Weighted clusters for the spin-1/2 ring-exchange model on the rhombus-decorated body-centred cubic lattice, K = 0.05

Spins 1/2 sit on the infinite body-centred cubic lattice with every bond replaced by two paths of two bonds. Its 3D cell has nine sites (A, B1 to B8), and B1(0,0,−1) is B1 shifted by (0,0,−1) cells. Each cell's 16 bonds are equivalent, with J = 1: A–B1, A–B1(0,0,−1), A–B2, A–B2(0,0,−1), A–B3, A–B3(1,0,0), A–B4, A–B4(−1,−1,−1), A–B5, A–B5(0,−1,0), A–B6, A–B6(0,−1,0), A–B7, A–B7(1,0,0), A–B8, A–B8(1,1,1).
H = Σ J Sᵢ·Sⱼ + K Σ R counts each bond once, with K = 0.05 and ħ = 1. Each cell has a term R on the rings A–B1–A(0,0,1)–B2, A–B3(1,0,0)–A(1,0,0)–B7(1,0,0), A–B4–A(1,1,1)–B8(1,1,1) and A–B5–A(0,1,0)–B6. It is the cyclic permutation of the four spins plus its inverse. Bound the ground-state energy per site, e.

Bounds are rounded outwards (lower ones down, upper ones up). Gaps and percentages come from the printed numbers.

Let c be the mean of ⟨S·S⟩ over the bonds and r that of ⟨R⟩ over the rings. Then e = (16/9)c + (1/45)r. One bond has S·S = −3/4, 1/4 at total spin 0, 1, with levels −0.75, 0.25. R lies between −2 and 2. Term by term, e ≥ −(16/9) × 0.75 − (4/9) × 0.1 > −1.3778.

Any state bounds e from above. These repeat a unit along the given cell vectors, perhaps with commuting or disjoint gates on top, so that interval arithmetic can evaluate them on the infinite lattice.
optimized unit | repeated by | e ≤
nine unentangled spins | (1,0,0) (0,1,0) (0,0,1) | −0.4444
one 16-site and one 11-site cluster | (1,1,3) (1,0,0) (0,1,0) | −0.4734
one 16-site and one 11-site cluster joined by three 4-site gates | (1,1,3) (1,0,0) (0,1,0) | −0.4830

For Anderson's cluster bound, spread one cell's total couplings, 16 for c and 0.2 for r, over the matching terms in a cluster, to make an operator W. Averaged over its symmetry copies, ⟨W⟩ = 9e in the ground state, so e ≥ λ/9 for its lowest eigenvalue λ. The weights can be tuned, and other terms added with weights that cancel over equivalent places, since neither changes that average. These are six of 39 clusters tried with tuned weights, each the best trade-off of bound and simplicity in its size range, except III, picked as a weaker contrast:
I, a bond with four of its 16 neighbours: A, B1, B2, A(0,0,1), B1(0,0,−1), B2(0,0,−1)
II, a bond with six of its 16 neighbours: A, B1, B2, A(0,0,1), B1(0,0,−1), B5, B3(1,0,0), B4(−1,−1,−1)
III, a square with four of its 28 neighbours and two further sites: A, B1, A(0,0,1), B2, B1(0,0,1), B1(0,0,−1), B2(0,0,1), B2(0,0,−1), A(0,0,−1), A(0,0,2)
IV, a bond with nine of its 16 neighbours: A, B1, B2, A(0,0,1), B2(0,0,−1), B3, B4, B5(0,−1,0), B5, B3(1,0,0), B4(−1,−1,−1)
V, a bond with eleven of its 16 neighbours: A, B1, B2, A(0,0,1), B3, B4, B5(0,−1,0), B5, B3(1,0,0), B4(−1,−1,−1), B7, B6(0,−1,0), B8(1,1,1)
VI, a bond with 14 of its 16 neighbours: A, B1, B2, A(0,0,1), B3, B4, B5(0,−1,0), B5, B3(1,0,0), B4(−1,−1,−1), B7, B6(0,−1,0), B8(1,1,1), B6, B8, B7(1,0,0)

The table has certified lower bounds on e, with the number of free weights in brackets. The gap is from a row's best bound to the best trial state's energy, relative to 0.4886, that state's depth below the infinite-temperature energy 1/180.
cluster | sites | bonds | equal weights | tuned weights | added pair terms | added four-site terms | gap | seconds
I | 6 | 6 | −0.7019 | −0.6609 (2) | −0.6609 (3) | −0.6609 (6) | 36% | 0.1
II | 8 | 8 | −0.6350 | −0.5920 (5) | −0.5914 (6) | −0.5909 (9) | 22% | 0.2
III | 10 | 12 | −0.6955 | −0.6451 (3) | −0.6386 (6) | −0.6384 (30) | 32% | 0.6
IV | 11 | 11 | −0.5814 | −0.5444 (6) | −0.5434 (12) | −0.5426 (69) | 12% | 7
V | 13 | 13 | −0.5597 | −0.5269 (6) | −0.5261 (16) | not run | 8.8% | 2
VI | 16 | 16 | −0.5374 | −0.5099 (3) | −0.5091 (11) | not run | 5.3% | 24
On VI, tuned weights close 51% of the gap from −0.5374 and added pair terms 1.5%. The 8 sites of II beat the 10 of III by 0.0475.

Number the sites of VI from 1 to 16. Each row's terms share its weight evenly.
for | terms | equal weight | mean in a ground state of that W | tuned weight
c | 1–2, 1–3 | 2 | −0.225 | 2.4
c | 1–5, 1–6, 1–7, 1–11, 1–12, 1–13 | 6 | −0.289 | 6.7
c | 1–8, 1–9, 1–10, 1–14, 1–15, 1–16 | 6 | −0.289 | 6.8
c | 2–4, 3–4 | 2 | −0.472 | 0.1
r | 1–2–4–3 | 0.2 | 0.105 | 0.2
Equal weights let c be −0.472 on 2–4 but −0.225 on the equivalent 1–2. Tuning gives these two terms the weights 0.050 and 1.2, and both means become −0.284 in a mixture of the tuned W's lowest states. For total Sᶻ = 4, 5, 6, 7, 8, W's lowest levels are −4.5886, −4.5886, −4.5886, −4.5635, 4.4000, and no other sector goes below the least of them. With these rounded weights, interval Cholesky factorization proves W ≥ −4.5887, so e ≥ −0.5099.

That optimum still tells apart operators that the lattice makes equivalent. Added terms equalize the set below, the best of up to four tried, using two of the eight further free weights.
added terms | mean beforehand | weight
S·S on 2–8, 2–9, 2–10, 3–14, 3–15, 3–16 | 0.248 | −6.688
S·S on 5–6, 5–7, 6–7, 11–12, 11–13, 12–13 | 0.250 | 2.235
S·S on 8–9, 8–10, 9–10, 14–15, 14–16, 15–16 | 0.250 | 4.453
The five earlier weights are now 2.352, 6.745, 6.758, 0.145, 0.2. With this rounding, W ≥ −4.5816, so e ≥ −0.5091, a gain of 0.0008.

So −0.5091 ≤ e ≤ −0.4830, which is 0.0386 to 0.0647 below the unentangled state's −0.4444. Diagonalizing 18 sites with periods (1,1,0) (1,0,1) (0,1,1) gives an uncertified −0.4999.
uncertified mean | optimum of cluster VI | best trial state | difference × coefficient in e
c | −0.2848 | −0.2719 | 0.0229
r | −0.1213 | 0.0153 | 0.0030
The last column adds up to 0.0259, which differs from cluster VI's gap of 0.0261 owing to rounding.

Retuning cluster V, without added terms, at other values of K gives these bounds, beside its uncertified means:
K | e ≥ | c | r
−0.55 | −0.7957 | −0.20 | 1.78
−0.35 | −0.6475 | −0.23 | 1.50
−0.15 | −0.5476 | −0.29 | 0.60
0.25 | −0.5893 | −0.24 | −1.42
0.45 | −0.7414 | −0.22 | −1.76
0.85 | −1.0549 | −0.21 | −1.80
Used as a trial state at another K, the original ground state has energy e + ((4/9)r)(K − 0.05), which can't be below that row's bound. Since e ≤ −0.4830, K = 0.25 gives r ≥ (−0.5893 + 0.4830)/(4/45) ≥ −1.196 and K = −0.15 gives r ≤ (−0.5476 + 0.4830)/(−4/45) ≤ 0.727.